A ground-state bootstrap for the self-dual ANNNI chain

Each site n ∈ ℤ has a spin ½, with Pauli matrices Xₙ, Yₙ, Zₙ, and

H = Σₙ [−XₙXₙ₊₁ − Zₙ + 0.5 (ZₙZₙ₊₁ + XₙXₙ₊₂)].

Without a trial state, bound ⟨ZₙZₙ₊₁⟩ and the energy per site, e, in every translation-invariant ground state.

Bounds are rounded outwards (lower ones down, upper ones up). Widths and percentages come from the printed bounds.

A ground state is stationary and no local operator A can lower its energy, so ⟨[H, A]⟩ = 0 and ⟨A†[H, A]⟩ ≥ 0. Here

[H, Xₙ] = 2i(−Yₙ + 0.5Zₙ₋₁Yₙ + 0.5YₙZₙ₊₁),
[H, Yₙ] = 2i(Xₙ − Xₙ₋₁Zₙ − 0.5Zₙ₋₁Xₙ − 0.5XₙZₙ₊₁ − ZₙXₙ₊₁ + 0.5Xₙ₋₂Zₙ + 0.5ZₙXₙ₊₂),
[H, Zₙ] = 2i(Xₙ₋₁Yₙ + YₙXₙ₊₁ − 0.5Xₙ₋₂Yₙ − 0.5YₙXₙ₊₂).

A semidefinite program over locally translation-invariant density matrices on four spins gives only ⟨ZₙZₙ₊₁⟩ ≥ −1. Each line adds one equation, or the real part of one inequality, rescaled and with its strings translated to the origin. It was picked for its gain and brevity, from up to 12 violated ones tried at that step. Its value at the previous optimum and the program's new bound follow. Any last steps that gained almost nothing are left out.
- A = 2Z₁ + iX₁Y₂: ⟨2Z₁ + 10X₁X₂ + 3Z₁Z₂ − 5X₁X₃⟩ ≥ 0 (was −3.00), and now ⟨ZₙZₙ₊₁⟩ ≥ −0.958.
- A = Z₁ − 2Z₂ − 2iY₁X₂: ⟨8Z₁ + 20X₁X₂ + 4Y₁Y₂ + 4Z₁Z₂ − 13X₁X₃ + 2X₁X₄⟩ ≥ 4 (was 3.77), and now ⟨ZₙZₙ₊₁⟩ ≥ −0.955.

Starting afresh from ⟨ZₙZₙ₊₁⟩ ≤ 1:
- A = X₁X₂ + iY₁X₂: ⟨5Z₁ + 2X₁X₂ − 4Z₁Z₂ − X₁X₃ + Z₁Z₂Z₃⟩ ≥ 2 (was −4.00), and still ⟨ZₙZₙ₊₁⟩ ≤ 1.
- A = 2Y₁ + iX₂ + 2Y₂: ⟨3Z₁ + 22X₁X₂ + 2Y₁Y₂ − 17Z₁Z₂ − 8X₁X₃ − 2X₁Z₂X₃ − Y₁Y₂Z₃ + X₁Z₃X₄⟩ ≥ −4 (was −13.99), and now ⟨ZₙZₙ₊₁⟩ ≤ 0.843.
- A = 2X₁ + 2X₂ + X₁Z₂: ⟨5Z₁ + 2Y₁Y₂ − 5Z₁Z₂ − X₁X₃ + 2X₁X₂Z₃ − 2X₁Z₂X₃ + Z₁Y₂Y₃ − 2Z₁Z₂Z₃ + X₁Z₂X₄⟩ ≥ 0 (was −2.32), and now ⟨ZₙZₙ₊₁⟩ ≤ 0.749.
- A = Y₁X₂: ⟨2Z₁ − 2X₁X₂ + 2Y₁Y₂ + 2X₁Z₂X₃ − Y₁Y₂Z₃ − X₁Z₃X₄⟩ = 0 (was 0.57), and now ⟨ZₙZₙ₊₁⟩ ≤ 0.724.

Starting afresh from e ≤ 1.915:
- A = X₁X₂ + 2iX₁Y₂ − Y₁Y₂: ⟨10Z₁ + 5X₁X₂ − 7Z₁Z₂ − 3X₁X₃ − Z₁Z₃ + X₁Z₂X₃ − 2Z₁X₂X₃ + 2Z₁Z₂Z₃ + Z₁X₂X₄⟩ ≥ 4 (was −18.92), and now e ≤ 0.036.
- A = Z₁ − 2Z₂ + 2iX₁Y₂: ⟨8Z₁ + 22X₁X₂ + 4Y₁Y₂ − 17X₁X₃ + 4X₁X₄⟩ ≥ 8 (was −14.00), and now e ≤ −0.191.
- A = X₁ + iY₁: ⟨4Z₁ + 2X₁X₂ − 2Z₁Z₂ − X₁X₃⟩ ≥ 2 (was 0.33), and now e ≤ −0.499.

The state may be averaged over complex conjugation and over the Pauli strings that commute with H, which settles many equations. With the remaining ones that fit the window (for single strings A within it), and the inequalities of all A on k adjacent spins, the bounds are as follows. Widths are those of e, relative to the estimate |e| ≈ 0.947 from the trial state below.

spins | k | equations | ⟨ZₙZₙ₊₁⟩ | e | width / |e| | time
3 | 1 | 0 | −1 to 1 | −1.001 to −0.499 | 53% | 0.07 s
4 | 2 | 2 | −0.926 to 0.569 | −1.001 to −0.644 | 38% | 0.1 s
5 | 3 | 12 | −0.633 to 0.286 | −1.001 to −0.779 | 23% | 0.6 s
6 | 3 | 56 | −0.592 to 0.266 | −0.9674 to −0.788 | 19% | 8 s

A matrix-product state of bond dimension 32 has ⟨ZₙZₙ₊₁⟩ = −0.2173 and proves e ≤ −0.947. On six spins:

conditions | ⟨ZₙZₙ₊₁⟩
equations only | −0.777 to 0.822
equations, k = 1 | −0.777 to 0.698
equations, k = 2 | −0.696 to 0.458
equations, k = 3 | −0.592 to 0.266
e ≤ −0.947 only | −0.548 to 0.177
equations, k = 3, e ≤ −0.947 | −0.485 to 0.051

On six spins positivity alone gives e ≥ −0.9677, and commutators raise that to −0.9674, closing about 1% of its gap to −0.947. Without a trial state, the best bounds are −0.592 ≤ ⟨ZₙZₙ₊₁⟩ ≤ 0.266 and −0.9674 ≤ e ≤ −0.788. They come from the first table's row for six spins. The programs' certificates are not printed.